A one-dimensional cluster ABCD with contact forces

The real line holds one particle A of mass 1, one particle B of mass 2, one particle C of mass 1 and a fixed centre D. H = Σpᵢ²/2mᵢ + Σgᵢⱼδ(xᵢ − xⱼ) over six pairs (ħ = 1), where g(AB) = 2, g(AC) = −2, g(AD) = −3, g(BC) = 0, g(BD) = −2 and g(CD) = −1. Is ABCD stable, and where is the bottom E of its spectrum?

Decimal bounds, including those on the margin of stability, are rounded outwards (lower ones down, upper ones up). Percentages come from the printed bounds.

A pair of reduced mass μ has the cusp exp(−κ|x|), with κ = −μg: κ(AB) = −2 × 2/3 = −4/3, κ(AC) = 2 × 1/2 = 1, κ(AD) = 3 × 1 = 3, κ(BC) = 0 × 2/3 = 0, κ(BD) = 2 × 2 = 4 and κ(CD) = 1 × 1 = 1. So AC is bound at −½ × 1 × 2 = −1, AD is bound at −½ × 3 × 3 = −9/2, BD is bound at −½ × 4 × 2 = −4 and CD is bound at −½ × 1 × 1 = −1/2.

Share each particle's kinetic energy equally among its attractive pairs (two for A, one for B, two for C), which then have reduced masses μ(AC) = 1, μ(AD) = 2, μ(BD) = 2 and μ(CD) = 2. Dropping the AB repulsion leaves E ≥ −Σμg²/2 = −16.

Barta: E is at least the least Hψ/ψ of any positive ψ. The product ψ of the six cusps cancels every δ, and decays in each gap at the rate a = Σκ of the pairs spanning it. With vᵢ = −∂ᵢ ln ψ/mᵢ, the twelve orderings up to reflection have
ordering | a | v | Hψ/ψ = −Σ½mv² | probability
ABCD | 8/3, 8, 8 | −8/3, −8/3, 0, 0 | −32/3 | 1/54
ABDC | 8/3, 8, 2 | −8/3, −8/3, 0, 2 | −38/3 | 2/27
ACBD | 8/3, 8/3, 8 | −8/3, 0, −8/3, 0 | −32/3 | 1/18
ACDB | 8/3, 8/3, 8/3 | −8/3, 0, 0, 4/3 | −16/3 | 1/6
ADBC | 8/3, 14/3, 2 | −8/3, 0, 4/3, 2 | −22/3 | 8/63
ADCB | 8/3, 14/3, 8/3 | −8/3, 0, 2, 4/3 | −22/3 | 2/21
BACD | 8/3, 8, 8 | −4/3, −16/3, 0, 0 | −16 | 1/54
BADC | 8/3, 8, 2 | −4/3, −16/3, 0, 2 | −18 | 2/27
BCAD | 8/3, 14/3, 8 | −4/3, −2, −10/3, 0 | −28/3 | 2/63
BDAC | 8/3, 8/3, 2 | −4/3, 0, 2/3, 2 | −4 | 2/9
CABD | 2, 8/3, 8 | −2, −2/3, −8/3, 0 | −28/3 | 2/27
CBAD | 2, 14/3, 8 | −2, −4/3, −10/3, 0 | −28/3 | 8/189
The least value, in BADC, proves E ≥ −18. The probabilities go as 1/Πa, and averaging gives E ≤ −220/27 ≤ −8.1481.

The v need not be a gradient. Squaring ∂ᵢ + mᵢvᵢ proves E ≥ −max Σ½mv² whenever the separation speeds of two neighbours, before and after their exchange, add up to at least −2g: −4 for AB, 4 for AC, 6 for AD, 0 for BC, 4 for BD and 2 for CD. The centre D keeps v = 0. The optimum rounds to this, with v reversed and negated in mirror images.
ordering | v | Σ½mv²
ABCD | −2.2, −2.53, −0.33, 0 | 8.87535
ABDC | −1.74, −2.44, 0, 1.67 | 8.86185
ACBD | −2.58, −0.15, −2.35, 0 | 8.86195
ACDB | −3.51, −0.16, 0, 1.65 | 8.89535
ADBC | −2.83, 0, 1.56, 2.21 | 8.8801
ADCB | −3.39, 0, 1.84, 1.19 | 8.85495
BACD | −0.47, −4.14, −0.37, 0 | 8.85915
BADC | −0.52, −3.82, 0, 1.63 | 8.89505
BCAD | −1.2, −2.84, −2.61, 0 | 8.87885
BDAC | −1.57, 0, 2.18, 2.83 | 8.84555
CABD | −2.32, −0.75, −2.43, 0 | 8.87735
CBAD | −2.49, −0.85, −3.17, 0 | 8.847
In BADC, for instance, BA has −3.3 − 0.7 = −4 with ABDC, AD has 3.82 + 2.18 = 6 with BDAC and DC has 1.63 + 0.37 = 2 with BACD. Hence E ≥ −8.89535.

For an upper bound, let the rate in a gap depend freely on the two groups that it separates: a = 2.9 for A–BCD, 2.8 for B–ACD, 2.1 for C–ABD, 7.9 for D–ABC, 7.2 for AB–CD, 3.5 for AC–BD and 4.9 for AD–BC.
ordering | probability, rounded to sum to 1 | v | Σ½mv² | contacts Σga
ABCD | 0.0240 | −2.9, −2.15, −0.7, 0 | 9.073 | 5.8 − 7.9 = −2.1
ABDC | 0.0904 | −2.9, −2.15, 0, 2.1 | 11.03 | 5.8 − 14.4 − 2.1 = −10.7
ACBD | 0.0494 | −2.9, −0.6, −2.2, 0 | 9.225 | −5.8 − 15.8 = −21.6
ACDB | 0.1394 | −2.9, −0.6, 0, 1.4 | 6.345 | −5.8 − 3.5 − 5.6 = −14.9
ADBC | 0.1328 | −2.9, 0, 1.4, 2.1 | 8.370 | −8.7 − 9.8 = −18.5
ADCB | 0.0996 | −2.9, 0, 2.1, 1.4 | 8.370 | −8.7 − 4.9 = −13.6
BACD | 0.0249 | −1.4, −4.4, −0.7, 0 | 11.89 | 5.6 − 14.4 − 7.9 = −16.7
BADC | 0.0936 | −1.4, −4.4, 0, 2.1 | 13.85 | 5.6 − 21.6 − 2.1 = −18.1
BCAD | 0.0365 | −1.4, −2.1, −3, 0 | 8.665 | −9.8 − 23.7 = −33.5
BDAC | 0.1925 | −1.4, 0, 1.4, 2.1 | 5.145 | −5.6 − 10.5 − 4.2 = −20.3
CABD | 0.0682 | −2.1, −1.4, −2.2, 0 | 8.025 | −4.2 + 7 − 15.8 = −13
CBAD | 0.0487 | −2.1, −1.4, −3, 0 | 8.665 | 9.8 − 23.7 = −13.9
The unrounded entries give E ≤ −8.4099, and sums of 3, 8 and 24 such functions give −8.4614, −8.5258 and −8.5689 (0.64 s).

Against E ≤ −8.5689, relative gaps are 87% for shared kinetic energy, 110% for Barta and 3.5% for the unrounded v, whose bound is −8.8711 (10 ms). Dropping the AB repulsion lowers that to −11.487. Uncertified, the optimum's multipliers (and the trial state) give probability 0.149 (0.175) to BDAC, 0.113 (0.131) to ADBC and 0.121 (0.129) to ACDB, the trial state's three likeliest orderings, while ⟨δ⟩ is 0.77 (1.02) for AB, 1.59 (1.51) for AC, 2.84 (2.76) for AD, 1.01 (1.07) for BC, 2.94 (3.06) for BD and 1.69 (1.74) for CD.

The same bound on the fragments gives thresholds of at least −7.5039 for B + ACD, at least −6.1339 for C + ABD, −5 for AC + BD, −9/2 for A + BCD, −9/2 for AD + BC, at least −1.0001 for D + ABC and −1/2 for AB + CD. So ABCD is stable, by at least 1.0650, or about 12% of |E|.